A moment hierarchy for spins 3/2 on a polyhedron of 4 triangles and 6 pentagons

All 13 sites have spin s = 3/2. H = Σ J Sᵢ·Sⱼ over 21 bonds:
J = 1 on the path 1–2–…–13, 1–8, 1–9, 2–12, 3–7, 4–13, 5–10, 6–10, 9–11, 11–13
It has 6.7×10⁷ states and 6 site symmetries. Enclose its ground-state energy E₀.

Bounds are rounded outwards (lower ones down, upper ones up). Gaps and percentages come from the printed bounds.

Luttinger–Tisza. As a matrix, J + diag(μ) ⪰ 0 for μ = 1.82 on {1,5,6,8,12,13}, 2.47 on {2,4,7}, 1.87 on {3} and 1.99 on {9,10,11}. Then H + ½Σ μSᵢ² is a sum of squares, and E₀ ≥ −½Σ μ s(s+1) = −½(6×1.82×3.75 + 3×2.47×3.75 + 1.87×3.75 + 3×1.99×3.75) ≥ −49.069. With s² instead, unentangled states have ⟨H⟩ ≥ −29.442.

Or split H into solvable pieces and their symmetry images, and add up the minima. S(A) sums the spins on the sites A:
  S₂·S(1,3,12) ≥ −(3/2)×(9/2 + 1) = −8.25; likewise S₄·S(3,5,13) and S₇·S(3,6,8)
  0.5 S(1,8,9)² ≥ 0.5×(1/2)×(3/2) = 0.375; likewise S(5,6,10)² and S(11,12,13)²
  0.5 S(9,10,11)² ≥ 0.5×(1/2)×(3/2) = 0.375
Subtract the squares' s(s+1) terms, 6×3.75 = 22.5. So E₀ ≥ −3×8.25 + 3×0.375 + 0.375 − 22.5 = −45.75. Luttinger–Tisza's optimum would make S₂·S(1,3,12) ≈ −9.25, below its minimum.

From above, couple spins of sizes a and b to c (a ⊗ b → c), step by step. In a coupled state Sᵢ acts as gᵢS(A) (projection theorem), with g = 1 at first. Joining A to B adds the energy K times the product S(A)·S(B), where K = Σ J gᵢgⱼ over the bonds between them:
  Align S(1,4,10,12) to 6: g = 1/4.
  Align S(2,5,9,13) to 6: g = 1/4.
  Align S(3,6,8) to 9/2: g = 1/3.
  S(1,4,10,12) with S(2,5,9,13), 6 ⊗ 6 → 4: product (20 − 42 − 42)/2 = −32, K = 8×1×(1/4)×(1/4) = 0.5, energy −16; g scales by 1/2 and 1/2.
  S(3,6,8) with S₇, 9/2 ⊗ 3/2 → 3: product (12 − 24.75 − 3.75)/2 = −8.25, K = 3×1×(1/3) = 1, energy −8.25; g scales by (24.75 − 8.25)/12 = 11/8 and −3/8.
  S(3,6,7,8) with S₁₁, 3 ⊗ 3/2 → 9/2: product (24.75 − 12 − 3.75)/2 = 4.5, K = 0, energy 0; g scales by (12 + 4.5)/24.75 = 2/3 and 1/3.
  S(1,2,4,5,9,10,12,13) with S(3,6,7,8,11), 4 ⊗ 9/2 → 1/2: product (0.75 − 20 − 24.75)/2 = −22, K = 6×1×(1/8)×(11/36) + 4×1×(1/8)×(1/3) = 19/48, energy −209/24.
So E₀ ≤ −16 − 8.25 − 209/24 = −791/24, with S = 1/2.

Matrix-product states of spin 1/2 keeping 10, 30, 100 and 300 multiplets (8 s) certify E₀ ≤ −36.177, −37.088, −37.330 and −37.346. From below, minimize ⟨H⟩ over moments that obey ⟨O†O⟩ ≥ 0 for O in a growing span of operators, and two commutator conditions that any ground state meets. Quadratics are Sᵢ·Sⱼ, Sᵢ×Sⱼ and the symmetric traceless tensors SᵢᵃSⱼᵇ (also with i = j). Gaps are relative to the best trial energy, −37.346:
  the identity and the 13 spins, which is Luttinger–Tisza with the best μ (17 moments, <0.1 s): E₀ ≥ −49.009, gap 31%
  + quadratics on the 21 bonds (174 moments, 0.1 s): E₀ ≥ −39.951, gap 7.0%
  + quadratics on 57 pairs within distance 2 (530 moments, 0.5 s): E₀ ≥ −39.478, gap 5.7%
  + quadratics on all 78 pairs (566 moments, 0.8 s): E₀ ≥ −39.077, gap 4.6%
  + ⟨[H, Sᵢ·Sⱼ×Sₖ]⟩ = 0 (566 moments, 0.7 s): E₀ ≥ −39.015, gap 4.5%
  + ⟨[O†, [H, O]]⟩ ≥ 0 (566 moments, 3 s): E₀ ≥ −38.774, gap 3.8%
  + Sᵢ(Sⱼ·Sₖ) and Sᵢ·Sⱼ×Sₖ on connected sites (2534 moments, 12 s): E₀ ≥ −38.114, gap 2.1%
So −2.9319 ≤ E₀/13 ≤ −2.8727. Entanglement gains at least −29.442 + 37.346 = 7.904, and the enclosure's width, 0.768, is 9.7% of that.

The quadratics gain 9.932 in reaching −39.077. That bound falls to −40.082 (10% of the gain lost) without Sᵢ·Sⱼ, falls to −45.934 (69% of the gain lost) without Sᵢ×Sⱼ and falls to −39.137 (under 1% of the gain lost) without the tensors.

Uncertified mean ⟨Sᵢ·Sⱼ⟩ in the last relaxation (trial state in brackets), for 39 of the 78 pairs:
  distance 1: −2.46 (−2.45) on 6 pairs like 1–2, −1.41 (−1.36) on 3 pairs like 1–8, −1.53 (−1.48) on 6 pairs like 1–9, −1.94 (−1.88) on 3 pairs like 2–3, −1.37 (−1.36) on 3 pairs like 9–10
  distance 2: 0.56 (0.57) on 6 pairs like 1–3, 0.50 (0.49) on 6 pairs like 1–7
  distance 3: 0.28 (0.27) on 6 pairs like 1–4
The pieces' gap of 23% arises as the trial state's unrounded correlations give S₂·S(1,3,12) ≈ −6.8 against −8.25, 0.5 S(1,8,9)² ≈ 1.32 against 0.375 and 0.5 S(9,10,11)² ≈ 1.6 against 0.375.

With ⟨H⟩ at most the trial energy, quadratics and commutators certify that in any ground state ⟨Sᵢ·Sⱼ⟩, averaged over the 3 pairs like 9–10, is in [−1.74, −0.53], out of [−3.75, 2.25]. Likewise S(S+1) ≤ 9.4, so the total spin is at most 5/2.